Ground-state bootstrap of a triangle of quartic oscillators

On the whole of ℝ³, with ħ = 1, H = ½(p_x² + p_y² + p_z²) + V and
  V = (x² + y² + z²) + 0.25(x⁴ + y⁴ + z⁴) + 0.25[(x² − y²)² + (x² − z²)² + (y² − z²)²] + x².
Bound the ground energy E₀ on both sides.

Bounds, including derived ones, are rounded outwards (lower ones down, upper ones up). Widths and growth factors come from the printed numbers, and keep two significant digits.

Expanded, V = 0.75x⁴ − 0.5x²y² − 0.5x²z² + 0.75y⁴ − 0.5y²z² + 0.75z⁴ + 2x² + y² + z². The ground state is invariant under z → −z, y → −y, x → −x and (y, z) → (z, y). The partial derivatives of V are
  V_x = 3x³ − xy² − xz² + 4x
  V_y = −x²y + 3y³ − yz² + 2y
  V_z = −x²z − y²z + 3z³ + 2z
Stationarity, ⟨[H, O]⟩ = 0, gives
  O = xp_x: ⟨p_x²⟩ = 3⟨x⁴⟩ − ⟨x²y²⟩ − ⟨x²z²⟩ + 4⟨x²⟩
  O = yp_y: ⟨p_y²⟩ = −⟨x²y²⟩ + 3⟨y⁴⟩ − ⟨y²z²⟩ + 2⟨y²⟩
So E₀ = ⟨ε⟩, with ε = 2.25x⁴ − 1.5x²y² − 1.5x²z² + 2.25y⁴ − 1.5y²z² + 2.25z⁴ + 4x² + 2y² + 2z².

Every state has ⟨O†O⟩ ≥ 0, and the ground state also has ⟨O†[H, O]⟩ ≥ 0, as O cannot lower its energy. For O = ∂_x + W, with a polynomial W, these are ⟨P⟩ ≥ 0 and ⟨N⟩ ≥ 0, where
  P = xV_x + W² − W_x, N = ½V_xx − 2WV_x + 0.5|∇W|², and likewise in the other variables.

From below:
  O = ∂_x + 2x: P₁ = 3x⁴ − x²y² − x²z² + 8x² − 2
  O = ∂_y + 1.5y: P₂ = −x²y² + 3y⁴ − y²z² + 4.25y² − 1.5
  O = ∂_z + 1.5z: P₃ = −x²z² − y²z² + 3z⁴ + 4.25z² − 1.5
  ε − 0.5P₁ − 0.5P₂ − 0.5P₃ = 0.75x⁴ − 0.5x²y² − 0.5x²z² + 0.75y⁴ − 0.5y²z² + 0.75z⁴ − 0.125y² − 0.125z² + 2.5
This equals 2.46 + vᵀGv, where the positive pivots of G's Gaussian elimination show that it is a sum of squares:
  v = (z², y², x², 1), G = [0.75, −0.25, −0.25, −0.0625; −0.25, 0.75, −0.25, −0.0625; −0.25, −0.25, 0.75, 0; −0.0625, −0.0625, 0, 0.04], pivots ≈ 0.75, 0.67, 0.50, 0.017
Hence E₀ ≥ 2.46.

From above:
  O = ∂_x + 2.4x: N₄ = −14.4x⁴ + 4.8x²y² + 4.8x²z² − 14.7x² − 0.5y² − 0.5z² + 4.88
  O = ∂_y + 2.3y: N₅ = 4.6x²y² − 13.8y⁴ + 4.6y²z² − 0.5x² − 4.7y² − 0.5z² + 3.645
  O = ∂_z + 2.3z: N₆ = 4.6x²z² + 4.6y²z² − 13.8z⁴ − 0.5x² − 0.5y² − 4.7z² + 3.645
  −ε − 0.25N₄ − 0.26N₅ − 0.26N₆ = 1.35x⁴ − 0.896x²y² − 0.896x²z² + 1.338y⁴ − 0.892y²z² + 1.338z⁴ − 0.065x² − 0.523y² − 0.523z² − 3.1154
This equals −3.39 + vᵀGv:
  v = (z², y², x², 1), G = [1.338, −0.446, −0.448, −0.2615; −0.446, 1.338, −0.448, −0.2615; −0.448, −0.448, 1.35, −0.0325; −0.2615, −0.2615, −0.0325, 0.2746], pivots ≈ 1.3, 1.2, 0.90, 0.024
Hence E₀ ≤ 3.39.

Give weight 1 to x, y and z and weight 2 to each momentum. Both conditions, for all O up to a total weight, and stationarity, for products of two such O, form a semidefinite program in the moments. Its least and greatest ⟨H⟩ bound E₀, and its duals are checked exactly. The width between the bounds is relative to the zero-point energy, E₀ − min V ≈ 2.80.

constraints | free moments | lower | upper | width | seconds
⟨V⟩ with position moments only | 6 | 0 | none | — | 0.03
weight 2, without ⟨O†[H, O]⟩ ≥ 0 | 6 | 2.49 | none | — | 0.05
weight 2 (13 operators) | 6 | 2.49 | 3.37 | 0.31 | 0.08
weight 3 (32 operators) | 14 | 2.7943 | 2.818 | 0.0085 | 0.2
weight 4 (71 operators) | 27 | 2.796035 | 2.79628 | 8.8×10⁻⁵ | 0.4
weight 5 (140 operators) | 49 | 2.79604672 | 2.79604702 | 1.1×10⁻⁷ | 1

Trial states give E₀ ≤ 2.7972 (Hartree product) and E₀ ≤ 2.79604678 (24 oscillator states a variable). The bootstrap's upper bound passes the first at weight 4.

With constraints left out at weight 4, each bound's distance from the opposite end of the best interval, [2.79604672, 2.79604678], grows by the factor in brackets:

restriction | lower | upper
momenta appear in no product | 2.7904 (×480) | 3.37 (×2500)
no O above weight 2 mixes three variables | 2.796035 (×1.0) | 2.79630 (×1.1)
⟨O†O⟩ only without momenta | 2.48 (×27000) | 2.837 (×180)
no O of weight 4 acts on x | 2.79567 (×32) | 2.8021 (×26)
no O of weight 4 acts on y or z | 2.7945 (×130) | 2.815 (×81)

The same constraints bound other means. The further columns are uncertified.

mean of | certified at weight 4 | a loose optimum at weight 2, without ⟨O†[H, O]⟩ ≥ 0 | Hartree product state
x² | [0.21697, 0.21704] | 0.2471 | 0.22
y² | [0.26106, 0.26130] | 0.32 | 0.26
x²y² | [0.05790, 0.05799] | 0.080 | 0.057
y²z² | [0.07002, 0.07022] | 0.10 | 0.068
x⁴ | [0.13490, 0.13499] | 0.06104 | 0.13
p_x² | [1.15691, 1.15705] | 1.01 | 1.16

The loose optimum has ⟨x⁴⟩/⟨x²⟩² = 1.00, as if |x| took a single value, while the true ratio is in [2.863, 2.868]. O = y + 0.02x²y − 0.06y³ + 0.03yz² has zero mean, ⟨O[H, O]⟩ ≤ 0.4681 and ⟨O²⟩ ≥ 0.2452, so E₁ − E₀ ≤ 1.910 (diagonalization gives 1.906). The variance of x is at least 0.216, so the dipole sum rule makes its polarizability at least 4 × 0.216² ≥ 0.186.